Ising model on the two-sublattice honeycomb lattice, with J₁, J₂, J₂′, J₃, J₄ and J₅

The infinite two-sublattice honeycomb lattice consists of the integer points (x, y) with x − y ≡ 1 (type A) or 2 (type B) mod 3, with metric R² = x² + xy + y². Each site has a spin σ = ±1, and H = Σ J σᵢσⱼ, counting each pair once, with couplings labelled by symmetry class.

class | R² | example | pairs per site
1 | 1 | (1,0) to (0,1), A–B | 3/2
2 | 3 | (1,0) to (0,2), A–A | 3/2
2′ | 3 | (2,0) to (0,1), B–B | 3/2
3 | 4 | (1,0) to (−1,0), A–B | 3/2
4 | 7 | (−2,0) to (0,1), A–B | 3
5 | 9 | (−2,0) to (1,0), A–A | 3/2

Bound the ground-state energy per site, E₀, for (J₁, J₂, J₂′, J₃, J₄, J₅) = (−8, −3, 3, 3, 2, −2), (−10, 3, −6, 5, −1, 1), (4, −2, 2, −3, −4, 2), (12, 9, −9, 4, −9, −6) and (−10, 1, 2, −2, 4, −1).

With spatial averages C = ⟨σᵢσⱼ⟩, the energy per site is E = (3/2)J₁C₁ + (3/2)J₂C₂ + (3/2)J₂′C₂′ + (3/2)J₃C₃ + 3J₄C₄ + (3/2)J₅C₅. An inequality that holds in every state of a small cluster can be averaged over all the cluster's symmetry images. That makes it a linear constraint on these moments in any configuration, periodic or not. Below, a, b, c, … are the values on a cluster's sites, in order, and brackets give the classes of their pairs. Each step adds a constraint that the last optimum violates, and minimizes E again. The steps were picked from a wider search, with the final certificate known.

For (−8, −3, 3, 3, 2, −2), E = −12C₁ − (9/2)C₂ + (9/2)C₂′ + (9/2)C₃ + 6C₄ − 3C₅. Term by term, E ≥ −69/2 at the moments (C₁, C₂, C₂′, C₃, C₄, C₅) = (1, 1, −1, −1, −1, 1).
On the triangle a (1,0), b (2,0), c (0,1) [ab, ac in class 1; bc in 2′], ⟨(b+c−a)²⟩ = 3 − 4C₁ + 2C₂′ ≥ 1, as the sum is odd, so L₁ = 1 − 2C₁ + C₂′ ≥ 0. It was −2 at the last optimum; now linear programming gives E ≥ −51/2 at (1, 1, 1, −1, −1, 1).
On the triangle a (0,−1), b (1,0), c (2,0) [bc in 1; ab in 2; ac in 4], (a−b+c)² ≥ 1 gives L₂ = 1 − C₁ − C₂ + C₄ ≥ 0. It was −2; now E ≥ −18 at (0, 0, −1, −1, −1, 1).
On (0,−1), (0,1), (0,2) [bc in 1; ab in 3; ac in 5], (a+b−c)² ≥ 1 gives L₃ = 1 − C₁ + C₃ − C₅ ≥ 0. It was −1; now E ≥ −15 at (0, 0, −1, −1, −1, 0).
On (2,0), (0,1), (1,3) [ab in 2′; ac, bc in 4], (a+b+c)² ≥ 1 gives L₄ = 1 + C₂′ + 2C₄ ≥ 0. It was −2; now E ≥ −27/2 at (0, 1, −1, −1, 0, 0).
On (0,−1), (1,0), (0,1) [bc in 1; ab in 2; ac in 3], (a−b+c)² ≥ 1 gives L₅ = 1 − C₁ − C₂ + C₃ ≥ 0. It was −1; now E ≥ −12 at (0, 1, −1, 0, 0, 1).
On (1,−1), (2,0), (0,1) [all pairs in class 2′], (a+b+c)² ≥ 1 gives L₆ = 1 + 3C₂′ ≥ 0. It was −2; now E ≥ −23/2 at (1/3, 1/3, −1/3, −1/3, −1/3, 1/3).
On a (1,−1), b (1,0), c (2,0), d (0,1), e (0,2) [ab, bc, bd, de in 1; be in 2; ac, ad, cd in 2′; ce in 3; ae in 4], ⟨(a−b+c+d+e)²⟩ = 5 − 4C₁ − 2C₂ + 6C₂′ + 2C₃ + 2C₄ ≥ 1, so L₇ = 2 − 2C₁ − C₂ + 3C₂′ + C₃ + C₄ ≥ 0. It was −2/3; now E ≥ −45/4 at (1/2, 0, 0, −1/2, −1/2, 0).
On a (1,0), b (2,0), c (0,1), d (1,2), e (1,3) [ab, ac, de in 1; bc, bd, cd in 2′; ad in 3; be, ce in 4; ae in 5], ⟨(b+c+e−a−d)²⟩ = 5 − 6C₁ − 2C₂′ + 2C₃ + 4C₄ − 2C₅ ≥ 1, so L₈ = 2 − 3C₁ − C₂′ + C₃ + 2C₄ − C₅ ≥ 0. It was −1; now E ≥ −21/2 at (3/7, 3/7, −1/7, −1/7, −1/7, 3/7).
The certificate is E + 21/2 = (3/4)L₁ + 3L₂ + (9/4)L₃ + (3/2)L₇ + (3/4)L₈, in which no term is negative. From above, a search of periodic cells suggests σ = +1 only where 4x − y ≡ 1, 2, 5, 17 mod 21 (14-site √7×√7 cell). Per cell 6 of 21, 6 of 21, 12 of 21, 12 of 21, 24 of 42 and 6 of 21 pairs are antiparallel, which matches the optimum, so E₀ = −21/2.
Relative to the ordering energy (a uniformly random configuration’s energy minus this one’s), 21/2, the gap went 229%, 143%, 71%, 43%, 29%, 14%, 9.5%, 7.1%, 0, and dropping one constraint reopens it to 9.5% (L₁), 16% (L₂), 8.6% (L₃), 9.5% (L₇) or 7.1% (L₈). The simpler choice of σ = −1 only where y ≡ 0, 1 mod 4 (8-site cell) has moments (1/3, −1/3, −1/3, −1/3, −1/3, 1/3), so the certificate's nonzero term is L₂ = 2/3, and it lies 3·(2/3) = 2 above the lower bound.

For (−10, 3, −6, 5, −1, 1), E = −15C₁ + (9/2)C₂ − 9C₂′ + (15/2)C₃ − 3C₄ + (3/2)C₅. With L₁ to L₈, E ≥ −81/2 at (1, −1, 1, −1, 1, −1).
On (−1,0), (1,0), (0,1) [bc in 1; ac in 2′; ab in 3], (a+b−c)² ≥ 1 gives L₉ = 1 − C₁ − C₂′ + C₃ ≥ 0. It was −2; now E ≥ −51/2 at (1, −1, 1, 1, 1, −1).
On (1,0), (0,1), (0,2) [ab, bc in 1; ac in 2], (a−b+c)² ≥ 1 gives L₁₀ = 1 − 2C₁ + C₂ ≥ 0. It was −2; now E ≥ −18 at (0, −1, 1, 0, 1, −1).
On (0,−1), (2,0), (0,1) [bc in 2′; ac in 3; ab in 4], (a−b+c)² ≥ 1 gives L₁₁ = 1 − C₂′ + C₃ − C₄ ≥ 0. It was −1; now E ≥ −33/2 at (1, 1, 1, 1, 1, −1).
On (0,−1), (2,0), (0,2) [bc in 3; ab in 4; ac in 5], (a−b+c)² ≥ 1 gives L₁₂ = 1 − C₃ − C₄ + C₅ ≥ 0. It was −2; now E ≥ −15 at (0, −1, 1, 0, 0, −1).
On (1,−3), (−2,0), (1,0) [all pairs in class 5], (a+b+c)² ≥ 1 gives L₁₃ = 1 + 3C₅ ≥ 0. It was −2; now E ≥ −29/2 at (1/3, −1/3, 1, 1/3, 1/3, −1/3).
On a (0,−1), b (1,0), c (−1,1), d (0,1), e (0,2) [bd, cd, de in 1; ab, ac, bc, be, ce in 2; ad in 3; ae in 5], ⟨(a+b+c−d+e)²⟩ = 5 − 6C₁ + 10C₂ − 2C₃ + 2C₅ ≥ 1, so L₁₄ = 2 − 3C₁ + 5C₂ − C₃ + C₅ ≥ 0. It was −4/3; now E ≥ −57/4 at (1/2, 0, 1, 1/2, 1/2, 0).
The certificate is E + 57/4 = (117/16)L₉ + (57/16)L₁₀ + (27/16)L₁₁ + (21/16)L₁₂ + (3/16)L₁₄. Take σ = +1 only at (1,0), with periods (2,2), (−2,4) (8-site 2×2 cell). Per cell 3 of 12, 6 of 12, 0 of 12, 3 of 12, 6 of 24 and 6 of 12 pairs are antiparallel, which matches the optimum, so E₀ = −57/4.
Relative to the ordering energy, 57/4, the gap went 184%, 79%, 26%, 16%, 5.3%, 1.8%, 0, and dropping one constraint reopens it to 20% (L₉), 20% (L₁₀), 6.8% (L₁₁), 8.8% (L₁₂) or 1.8% (L₁₄). For general couplings the multipliers are (21J₃ + 42J₄ + 42J₅ − 3J₁ − 6J₂)/16 on L₉, (−15J₁ − 6J₂ − 15J₃ − 30J₄ − 30J₅)/16 on L₁₀, (3J₁ + 6J₂ + 3J₃ − 42J₄ − 18J₅)/16 on L₁₁, (18J₅ − 3J₁ − 6J₂ − 3J₃ − 6J₄)/16 on L₁₂, (3J₁ + 6J₂ + 3J₃ + 6J₄ + 6J₅)/16 on L₁₄ and (−3J₂′ − 3J₃ − 3J₅)/2 on (1 − C₂′). Varying J₂ alone, the proof holds for 5/2 ≤ J₂ ≤ 13/2. Below 5/2 the structure is beaten by σ = +1 everywhere, with moments (1, 1, 1, 1, 1, 1). Above 13/2 it is beaten by σ = −1 only where x − y ≡ 1, 2 mod 6 (4-site cell), with moments (1/3, −1/3, −1/3, −1, 1/3, −1/3).

For (4, −2, 2, −3, −4, 2), E = 6C₁ − 3C₂ + 3C₂′ − (9/2)C₃ − 12C₄ + 3C₅. With L₁ to L₁₄, E ≥ −47/2 at (−1, 1, −1/3, 1, 1, 1).
On the sites of L₄, (a+b−c)² ≥ 1 gives L₁₅ = 1 + C₂′ − 2C₄ ≥ 0. It was −4/3; now E ≥ −39/2 at (−1, 1, 1, 1, 1, 1).
On the sites of L₂, (b+c−a)² ≥ 1 gives L₁₆ = 1 + C₁ − C₂ − C₄ ≥ 0. It was −2; now E ≥ −27/2 at (−1, −1/3, −1/3, 1, 1/3, 1/3).
On the sites of L₃, (b+c−a)² ≥ 1 gives L₁₇ = 1 + C₁ − C₃ − C₅ ≥ 0. It was −4/3; now E ≥ −25/2 at (−1, −1/3, −1/3, 1/3, 1/3, −1/3).
On the sites of L₁, (a+b+c)² ≥ 1 gives L₁₈ = 1 + 2C₁ + C₂′ ≥ 0. It was −4/3; now E ≥ −93/8 at (−3/4, −1/2, 1/2, 1/4, 3/4, 0).
On (−1,0), (0,1), (0,2) [bc in 1; ab in 2′; ac in 4], (b+c−a)² ≥ 1 gives L₁₉ = 1 + C₁ − C₂′ − C₄ ≥ 0. It was −1; now E ≥ −45/4 at (−1/2, 0, 0, 1/2, 1/2, 0).
On a (1,−1), b (1,0), c (2,0), d (−1,1), e (0,2) [ab, bc in 1; bd, be, de in 2; ac in 2′; ad, ce in 3; ae, cd in 4], ⟨(a+b+c−d−e)²⟩ = 5 + 4C₁ − 2C₂ + 2C₂′ − 4C₃ − 4C₄ ≥ 1, so L₂₀ = 2 + 2C₁ − C₂ + C₂′ − 2C₃ − 2C₄ ≥ 0. It was −1; now E ≥ −61/6 at (−1/3, 1/9, 1/9, 1/9, 5/9, −1/3).
The certificate is E + 61/6 = L₁₂ + (2/3)L₁₃ + (5/2)L₁₅ + (5/4)L₁₆ + (5/4)L₁₉ + (7/4)L₂₀. Take σ = −1 only where x − y ≡ 1, 5 mod 9 (6-site cell). Per cell 6 of 9, 4 of 9, 4 of 9, 4 of 9, 4 of 18 and 6 of 9 pairs are antiparallel, which matches the optimum, so E₀ = −61/6.
Relative to the ordering energy, 61/6, the gap went 131%, 92%, 33%, 23%, 14%, 11%, 0, and dropping one constraint reopens it to 13% (L₁₂), 3.3% (L₁₃), 33% (L₁₅), 8.2% (L₁₆), 8.2% (L₁₉) or 11% (L₂₀). As C₂ = 1/9 − (2/3)L₁₂ + (2/9)L₁₃ + (1/3)L₁₅ − (4/3)L₁₆ + (2/3)L₁₉ + (1/3)L₂₀, any configuration within ε of E₀ has 1/9 − (16/15)ε ≤ C₂ ≤ 1/9 + (8/15)ε.

For (12, 9, −9, 4, −9, −6), E = 18C₁ + (27/2)C₂ − (27/2)C₂′ + 6C₃ − 27C₄ − 9C₅. With L₁ to L₂₀, E ≥ −48 at (−1/2, −1, 0, −1/2, 1/2, 1).
On (1,0), (3,1), (0,2) [ac in 2; ab, bc in 4], (a−b+c)² ≥ 1 gives L₂₁ = 1 + C₂ − 2C₄ ≥ 0. It was −1; now E ≥ −43 at (−2/3, −1, 1/3, −2/3, 0, 1).
On (1,0), (−1,1), (0,2) [all pairs in class 2], (a+b+c)² ≥ 1 gives L₂₂ = 1 + 3C₂ ≥ 0. It was −2; now E ≥ −112/3 at (−5/9, −1/3, 1/9, −5/9, 1/3, 1).
On (−2,0), (1,0), (0,1) [bc in 1; ac in 4; ab in 5], (b+c−a)² ≥ 1 gives L₂₃ = 1 + C₁ − C₄ − C₅ ≥ 0. It was −8/9; now E ≥ −88/3 at (−5/9, −1/3, 1/9, −5/9, 1/3, 1/9).
On the sites of L₁₀, (a+b+c)² ≥ 1 gives L₂₄ = 1 + 2C₁ + C₂ ≥ 0. It was −4/9; now E ≥ −29 at (−1/3, −1/3, 1/3, −1/3, 1/3, 1/3).
On a (1,0), b (2,0), c (3,1), d (0,2), e (1,3) [ab in 1; ad, de in 2; bc in 2′; bd, ce in 3; ac, be, cd in 4; ae in 5], ⟨(a+b−c+d−e)²⟩ = 5 + 2C₁ − 2C₂′ + 4C₃ − 6C₄ − 2C₅ ≥ 1, so L₂₅ = 2 + C₁ − C₂′ + 2C₃ − 3C₄ − C₅ ≥ 0. It was −2/3; now E ≥ −28 at (1/3, −1/3, 1, 1/3, 1/3, 1).
The certificate is E + 28 = 3L₁₇ + 9L₁₉ + (3/2)L₂₁ + 4L₂₂ + (3/2)L₂₃ + (9/2)L₂₅. Take σ = −1 only at (1,0), with periods (3,0), (0,3) (6-site √3×√3 cell). Per cell 3 of 9, 6 of 9, 0 of 9, 3 of 9, 6 of 18 and 0 of 9 pairs are antiparallel, which matches the optimum, so E₀ = −28.
Relative to the ordering energy, 28, the gap went 71%, 54%, 33%, 4.8%, 3.6%, 0, and dropping one constraint reopens it to 21% (L₁₉), 0.79% (L₂₁), 13% (L₂₂), 1.2% (L₂₃) or 3.6% (L₂₅). Dropping just L₁₇ costs nothing. For general couplings the multipliers are (−6J₁ − 6J₂′ − 3J₃ − 6J₅)/2 on L₁₇, (3J₁ + 3J₅)/2 on L₁₉, (−3J₁ − 3J₃ − 6J₄)/4 on L₂₁, (J₁ + 2J₂ + J₃ + 2J₄)/4 on L₂₂, (9J₁ + 9J₂′ + 3J₃ + 6J₅)/2 on L₂₃ and (−3J₁ − 3J₂′ − 3J₅)/2 on L₂₅. Varying J₃ alone, the proof holds for 3 ≤ J₃ ≤ 6.

For (−10, 1, 2, −2, 4, −1), E = −15C₁ + (3/2)C₂ + 3C₂′ − 3C₃ + 12C₄ − (3/2)C₅. With L₁ to L₂₅, E ≥ −69/4 at (1/2, 0, 0, 1, −1/2, 1/2).
On a (1,0), b (2,0), c (0,1), d (0,2), e (1,3) [ab, ac, cd in 1; ad, de in 2; bc in 2′; bd in 3; be, ce in 4; ae in 5], ⟨(b+c+e−a−d)²⟩ = 5 − 6C₁ + 2C₂′ − 2C₃ + 4C₄ − 2C₅ ≥ 1, so L₂₆ = 2 − 3C₁ + C₂′ − C₃ + 2C₄ − C₅ ≥ 0. It was −2; now E ≥ −144/11 at (1/11, −1/11, 1, 1, −1, −3/11).
On the sites of L₁₉, (a−b+c)² ≥ 1 gives L₂₇ = 1 − C₁ − C₂′ + C₄ ≥ 0. It was −12/11; now E ≥ −431/35 at (3/7, −1/15, 1/21, 1/21, −11/21, −1/3).
On a (1,0), b (2,0), c (0,1), d (3,1), e (0,2) [ab, ac, ce in 1; ae in 2; bc, bd in 2′; be in 3; ad, de in 4; cd in a further class 5′, with R² = 9], ⟨(a−b−c+d+e)²⟩ = 5 − 6C₁ + 2C₂ − 2C₃ + 4C₄ − 2C₅′ ≥ 1, so 2 − 3C₁ + C₂ − C₃ + 2C₄ − C₅′ ≥ 0. On a (1,−1), b (−1,0), c (1,0), d (2,0), e (0,2) [ac, cd in 1; ce in 2; ab, ad in 2′; bc, de in 3; ae, be in 4; bd in 5′], ⟨(a+b−c+d+e)²⟩ = 5 − 4C₁ − 2C₂ + 4C₂′ + 4C₄ + 2C₅′ ≥ 1, so 2 − 2C₁ − C₂ + 2C₂′ + 2C₄ + C₅′ ≥ 0. Adding these two cancels C₅′ and leaves L₂₈ = 4 − 5C₁ + 2C₂′ − C₃ + 4C₄ ≥ 0. It was −4/21; now E ≥ −783/65 at (5/13, −7/65, 1/13, 1/13, −7/13, −3/13).
On a (2,−2), b (0,−1), c (1,−1), d (3,−1), e (−1,0), f (2,0), g (−1,1), k (0,1), l (2,1), m (0,2), add these lines, whose means follow the arrows:
  −(ac + bc + be + df + eg + fl + gk + km) → −8C₁
  ad + bg + dl + lm → 4C₂
  −(cf + ck + fk) → −3C₂′
  ae + ak + bf + cl + cm + dk + em + fg → 8C₄
Over 2¹⁰ states the least sum is −7, so L₂₉ = 7 − 8C₁ + 4C₂ − 3C₂′ + 8C₄ ≥ 0. It was −68/65; now E ≥ −35/3 at (5/9, 1/9, 1/9, 1/9, −1/3, −1/3).
The certificate is E + 35/3 = (1/6)L₂ + (1/12)L₁₃ + (7/4)L₂₆ + (5/4)L₂₈ + (5/12)L₂₉. Take σ = −1 only where x + y ≡ 0, 1, 2 mod 6 (12-site cell). Per cell 4 of 18, 8 of 18, 8 of 18, 8 of 18, 24 of 36 and 12 of 18 pairs are antiparallel, which matches the optimum, so E₀ = −35/3.
Relative to the ordering energy, 35/3, the gap went 48%, 12%, 5.6%, 3.3%, 0, and dropping one constraint reopens it to 0.23% (L₁₃), 17% (L₂₆), 2.9% (L₂₈) or 3.3% (L₂₉). Dropping just L₂ costs nothing. The simpler choice of σ = −1 only where x − y ≡ 1, 2, 8 mod 9 (6-site cell) has moments (1/3, 1/9, 1/9, −1/9, −5/9, −1/3), so the certificate's nonzero terms are L₂₆ = 4/9 and L₂₈ = 4/9, and it lies (7/4)·(4/9) + (5/4)·(4/9) = 4/3 above the lower bound.

The searches whose results were kept took 0.2 s, with candidate clusters and inequalities already listed.